Anharmonic zero-point energy of FAlCl

In dimensionless normal coordinates q ∈ ℝ³, without rotational and Coriolis terms, model FAlCl by H = Σωᵢ(pᵢ² + qᵢ²)/2 + V₃ + V₄ + 0.05Σqᵢ⁶, with pᵢ = −i∂ᵢ. In cm⁻¹, ω₁ = 823 (Al–F stretch), ω₂ = 491 (Al–Cl stretch) and ω₃ = 186 (bend), and

V₃ = −46q₁³ − 23q₁²q₂ + 22q₁q₂² − 28q₁q₂q₃ + 31q₁q₃² − 21q₂³ − 12q₂²q₃ + 7.1q₂q₃² − 2.8q₃³,
V₄ = 3.6q₁⁴ − 0.38q₁²q₂² + 6q₁²q₂q₃ − 7.8q₁²q₃² + 1.3q₂⁴ − 0.41q₂²q₃² + 0.76q₃⁴.

These are the leading terms, rounded, of a fit to B3LYP/def2-TZVPP gradients, and the sextic wall is added by hand. Bound the lowest eigenvalue E. All claims are about this model, not about experiment.

Bounds, including any figure marked "at least", are rounded outwards (lower ones down, upper ones up), and the threshold for t is rounded up. Widths and percentages come from the printed numbers.

The wall is needed. Without it, the potential along q = t(1, 0, 1) is 504.5t² − 17.8t³ − 3.44t⁴, negative beyond t = 9.80, so a wave packet moved out there has arbitrarily low energy.

The harmonic ground state has energy 750, plus ¾(3.6 + 1.3 + 0.76) + ¼(−0.38 − 7.8 − 0.41) = 2.0975 from V₄ and 0.28125 from the wall. So E ≤ 752.37875. At second order, V₃'s mean slopes lower this by 42.5²/1646 + 39.45²/982 + 10.2²/372 = 2.962, and its three-quantum states by 1.319 (0.643 from q₁³). The result, 748.098, is no bound.

For polynomials Wᵢ(q), ‖(∂ᵢ + Wᵢ)ψ‖² ≥ 0 says that pᵢ² ≥ ∂ᵢWᵢ − Wᵢ². So E ≥ L if the potential plus Σωᵢ(∂ᵢWᵢ − Wᵢ²)/2 − L is a sum of squares. A semidefinite program finds W and a Gram matrix of size 20, which are then made exact and checked. The slack is the distance from L to the best upper bound, 748.165, relative to the 4.21 by which the harmonic state lies above that.

terms in Wᵢ | coefficients | L | slack | time
linear | 12 | 527.7 | 5240% | 100 ms
linear, and qᵢ², qᵢ³ | 18 | 688.8 | 1410% | 100 ms
any quadratic (without qᵢ³) | 30 | 680.5 | 1610% | 100 ms
cubic in qᵢ and one other mode | 48 | 739.0 | 218% | 200 ms
any cubic | 60 | 747.92 | 5.8% | 200 ms

Ritz's method gives E ≤ 749.46 with up to 2 quanta (10 states), 748.170 with up to 4 quanta (35 states) and 748.165 with up to 6 quanta (84 states). Up to 14 quanta change none of these digits.

The last certificate's largest terms are

W₁ ≈ 0.999q₁ − 0.056q₁² − 0.042 + 0.026q₃² − 0.02q₁q₂
W₂ ≈ q₂ − 0.055 − 0.042q₂² + 0.024q₁q₂ − 0.023q₁q₃
W₃ ≈ 0.998q₃ + 0.053q₁q₃ − 0.038 + 0.024q₂q₃ − 0.017q₁²q₃

To first order, −46q₁³ calls for 3·(−46)/2469 = −0.056 as the coefficient of q₁² in W₁; the optimum has −0.056. The dual program is a relaxation: it minimizes the energy over moments of q that obey just these inequalities. The next table gives the fall in L when one Wᵢ alone is kept linear, and uncertified moments for linear W / cubic W / the best Ritz state.

mode | loss | ⟨q⟩ | ⟨q²⟩ | ⟨q⁴⟩
1 (823) | 70 | −0.041 / 0.051 / 0.051 | 0.672 / 0.508 / 0.507 | 20.62 / 0.74 / 0.78
2 (491) | 28 | 0.036 / 0.080 / 0.080 | 0.853 / 0.510 / 0.509 | 23.22 / 0.78 / 0.79
3 (186) | 1.9 | −0.007 / 0.055 / 0.055 | 1.136 / 0.507 / 0.505 | 48.12 / 0.79 / 0.77

Of the first row's slack, the second row (one-mode terms) removes 73%, and the fourth (those and pairs of modes) 96%. For this model of FAlCl, 747.92 ≤ E ≤ 748.165, a width of 0.033% of E. The harmonic value 750 is too high by at least 1.8, and the second-order one is not excluded. With the wall raised from 0.05, the same methods give [748.33, 748.76] (width 0.43) at 0.15 and [749.5, 750.8] (width 1.3) at 0.5.

Gaps and ratios use the printed bounds unless stated. Intermediate decimals and uncertified values are each rounded from full precision. The final lower bound is the row 'any cubic', and needs its whole certificate, not just the terms printed.